Lower bounds from spin-reflection positivity for the complete graph on 6 sites in the attractive Hubbard model

The six sites have one orbital each, and the 15 bonds are 1–2–3–4–5–6, 1–3, 1–4, 1–5, 1–6, 2–4, 2–5, 2–6, 3–5, 3–6 and 4–6. The Hamiltonian is H = −t Σ hᵢⱼ + U Σ nᵢ↑nᵢ↓, where hᵢⱼ = Σσ (c†ᵢσ cⱼσ + h.c.) hops along a bond. Here t = 1 and U = −2, so energies are in units of t.

E(N) is the lowest energy of this finite lattice model with N electrons. We certify E(6) and its even neighbours.

Bounds are rounded outwards (lower ones down, upper ones up, after a tiny safety margin that can shift even round values), unless marked ≈. Differences and percentages come from the printed numbers.

Every multiplet of 6 electrons has a state with three of each spin. Its amplitudes form a 20×20 matrix W, indexed by the up and down occupations a and b. H acts as L(W) = TW + WT + D∘W, where T is the one-body operator for three spinless fermions, ∘ multiplies entries and D(a, b) = −2a·b. So D is minus a Gram matrix.

Replacing a Hermitian W by |W| can't raise that term and changes no other, so some lowest state has W₀ ⪰ 0 (Lieb). If W ≻ 0 and L(W) ⪰ eW, then E(6) tr(W₀W) = tr(W₀L(W)) ≥ e tr(W₀W). This matrix form of Barta's bound needs only 20×20 factorizations for 400 amplitudes. The one-electron levels are −5 and 1 (five times). W = 1 has L(W) = 2T − 6, so the lowest three give e ≈ 2×(−3.000) − 6 = −12.000. The best determinant found gives −10.49999 and a converged Lanczos vector −11.08276. Errors below are measured from the latter, as shares of the correlation energy between the two, 0.58277.

The matrix exp(−βT) is a number-projected BCS state, and multiplying its entries by exp(−gD), a Gutzwiller factor, keeps it positive. With tr W² = 1 and δ = 10⁻⁷ added to the diagonal, the largest e and the Rayleigh quotient bracket E(6) (a dash is below −100):

β | g = 0 | g = 0.05 | g = 0.1 | g = 0.2 | g = 0.3
0.3 | [−11.166, −11.002] | [−11.22, −10.88] | [−11.27, −10.72] | [−11.36, −10.30] | [−11.44, −9.8]
0.5 | [−19.1, −11.069] | [−11.100, −11.0794] | [−11.149, −11.031] | [−11.25, −10.78] | [−11.34, −10.38]
0.7 | [−66, −11.027] | [−14.5, −11.0789] | [−11.115, −11.070] | [−11.22, −10.89] | [−11.31, −10.53]
1.5 | [–, −11.000] | [−19.0, −11.069] | [−11.100, −11.0792] | [−11.20, −10.92] | [−11.30, −10.59]
3 | [–, −11.000] | [−19.1, −11.069] | [−11.100, −11.0793] | [−11.20, −10.92] | [−11.30, −10.59]
10 | [–, −11.000] | [−19.1, −11.069] | [−11.100, −11.0793] | [−11.20, −10.92] | [−11.30, −10.59]

The best lower bound here, at β = 0.5 and g = 0.05, errs by 3.0%, and the best upper bound, at the same point, by 0.58%.

After 2 Lanczos steps, W's eigenvalues begin 0.315, 0.315, 0.315, 0.315 and 0.315. With δ = 10⁻⁷ it proves −11.08277 ≤ E(6) ≤ −11.08276, in <0.01 s. Other sectors go the same way.

N | size of W | free electrons | E(N) ≥ | E(N) ≤ | E(N) − E(N − 2)
2 | 6 | −10.000 | −10.3852 | −10.3851 | –
4 | 15 | −8.000 | −10.7446 | −10.7445 | [−0.3595, −0.3593]
6 | 20 | −6.000 | −11.0828 | −11.0827 | [−0.3383, −0.3381]
8 | 15 | −4.000 | −11.4032 | −11.4031 | [−0.3205, −0.3203]
10 | 6 | −2.000 | −11.7083 | −11.7082 | [−0.3052, −0.3050]

So at N = 6 the next pair costs 0.0176 to 0.0180 more than the last, against 0.000 for free electrons.